The 1sσ level of PH¹⁵⁺ at R = 0.3 bohr

An electron in ℝ³ has H = −½Δ − 15/r_A − 1/r_B in atomic units, with A and B fixed 0.3 apart. In ξ = (r_A+r_B)/0.3 and η = (r_B−r_A)/0.3, 1sσ has axial angular momentum m = 0, no node in ξ and no node in η. We enclose the 1sσ eigenvalue E.

Bounds are rounded outwards (lower ones down, upper ones up). Gaps and percentages come from the printed numbers, unless stated otherwise.

At R = 0 the level is the 1s state of charge 16, at −128. At large R, 1sσ becomes A's n = 1 parabolic state with n₁ = 0, n₂ = 0, at −225/2. The multipole series −225/2 − 1/R estimates −115.8333, without proof.

With E = −(200/9)p², 2r_Ar_B(H−E) splits into
X = −∂(ξ²−1)∂ + p²(ξ²−1) − 4.8ξ on ξ > 1 and Y = −∂(1−η²)∂ + p²(1−η²) − 4.2η on |η| < 1.
Let α be X's lowest eigenvalue, and β Y's lowest. Both grow with p, and they cancel at the p of 1sσ. So any p and λ with α ≥ λ ≥ −β prove E ≥ −(200/9)p², and the reverse inequalities prove the reverse.

For a lower bound take p = 2.29 and λ = −0.28, and put ν = 4.8/2p = 240/229 and x = 4.58(ξ−1). Expand in Laguerre functions, f = e^(−x/2) Σ cₖLₖ(x). X is the diagonal 9.16(k+1/2) − ν(ν−1) − 4.8, plus D†D with D = x d/dx + x/2 − 11/229. D†D is a sum of squares that link neighbouring k. Dropping the squares that reach k ≥ 2 can only lower X + 0.28. It leaves a diagonal tail ≥ 18.3 and this form, exact in the proof and rounded here:
0.009658c₀² + 9.170c₁² + (0.04803c₀ + c₁)².
Gaussian elimination, here and below on the exact form, gives the pivots 0.0120 (c₀), 9.98 (c₁). Each negative one counts an eigenvalue under λ, and with no negative pivot, α ≥ −0.28.

On series Σ (2l+1)uₗPₗ(η) of Legendre polynomials, Y − 0.28 has the form Σ [(2l+1)(l²+l−4.48)uₗ² + 4.2(l+1)(uₗ−uₗ₊₁)² + 5.2441(l+1)(l+2)(uₗ−uₗ₊₂)²/(2l+3)]. Dropping the squares that reach l ≥ 6 leaves a tail ≥ 37.52 and this symmetric 6×6 band matrix:
l | diagonal | to l+1 | to l+2 | pivot
0 | 3.216 | −4.2 | −3.496 | 3.22
1 | 11.45 | −8.4 | −6.293 | 5.97
2 | 41.09 | −12.6 | −8.990 | 9.12
3 | 99.99 | −16.8 | −11.65 | 17.6
4 | 186.5 | −21 | – | 74.3
5 | 313.4 | – | – | 273
With no negative pivot, β ≥ 0.28 and E ≥ −(200/9)(2.29)² ≥ −116.6.

For an upper bound keep every square, but set the coefficients with k ≥ 2 or l ≥ 6 to zero, which can only raise α and β. At p = 2.28, λ = −0.29 and ν = 20/19, X + 0.29 gives
−0.005402c₀² + 9.115c₁² + (0.05263c₀ + c₁)² + (−0.9474c₁)²,
which is about −0.0026 at (c₀, c₁) = (1, 0), so α < −0.29. Y − 0.29 gives Σ [(2l+1)(l²+l−4.49)uₗ² + 4.2(l+1)(uₗ−uₗ₊₁)² + 5.1984(l+1)(l+2)(uₗ−uₗ₊₂)²/(2l+3)], which is about −15 at (u₀, u₁, u₂, u₃, u₄, u₅) = (50, 29, 11, 3, 1, 0). So β < 0.29 and E < −115.5.

Keeping N Laguerre and L Legendre terms, and tuning p, gives these bounds on E. The spreads are the distances between the two bounds on α, and on β, at the true p.
N | L | α spread | β spread | lower | upper | gap/(−E) | time
0 | 0 | – | – | −426 | none | – | 7 ms
2 | 2 | 2×10⁻⁵ | 4 | −298 | −95 | 175% | 9 ms
2 | 4 | 2×10⁻⁵ | 0.3 | −124.4 | −115.2 | 7.9% | 7 ms
2 | 6 | 2×10⁻⁵ | 0.002 | −115.886 | −115.835 | 0.044% | 6 ms
2 | 8 | 2×10⁻⁵ | 3×10⁻⁶ | −115.83797 | −115.83736 | 0.00053% | 7 ms
3 | 10 | 5×10⁻⁷ | 1×10⁻⁹ | −115.837455 | −115.837441 | 1.2×10⁻⁵% | 6 ms
4 | 10 | 2×10⁻⁸ | 1×10⁻⁹ | −115.83744467 | −115.83744406 | 5.3×10⁻⁷% | 7 ms
The first row, with no squares, solves 2p + 2.4/p − 5.76/p² = 9. With long cuts but one whole group of squares omitted, the bound is −227 without p²(1−η²) (96% too low), −150 without 4.2(1−η) (29% too low) and −115.897 without D†D (0.051% too low). The estimate −115.8333 was 0.0036% too high.

Uncertified, the eigenfunctions of X and Y for 1sσ have ⟨ξ⟩ = 1.221, ⟨ξ²⟩ = 1.540, ⟨η⟩ = 0.776 and ⟨η²⟩ = 0.652. So ⟨1/r_A⟩ = (20/3)(1.221 + 0.776)/(1.540 − 0.652) = 15.0, ⟨1/r_B⟩ = (20/3)(1.221 − 0.776)/(1.540 − 0.652) = 3.34. Their unrounded values give ⟨−½Δ⟩ = 112 and, by the virial theorem, dE/dR = 11.

Stretching PH¹⁵⁺ in 1sσ, cuts that reach a gap of 0.01% before rounding give:
R | p | N | L | E
0.15 | 1.2 | 2 | 6 | [−118.99, −118.98]
0.3 | 2.3 | 2 | 7 | [−115.84, −115.83]
0.5 | 3.8 | 2 | 8 | [−114.51, −114.50]
0.8 | 6.0 | 2 | 10 | [−113.76, −113.74]
1.2 | 9.0 | 2 | 12 | [−113.34, −113.33]
2.5 | 19 | 2 | 17 | [−112.91, −112.89]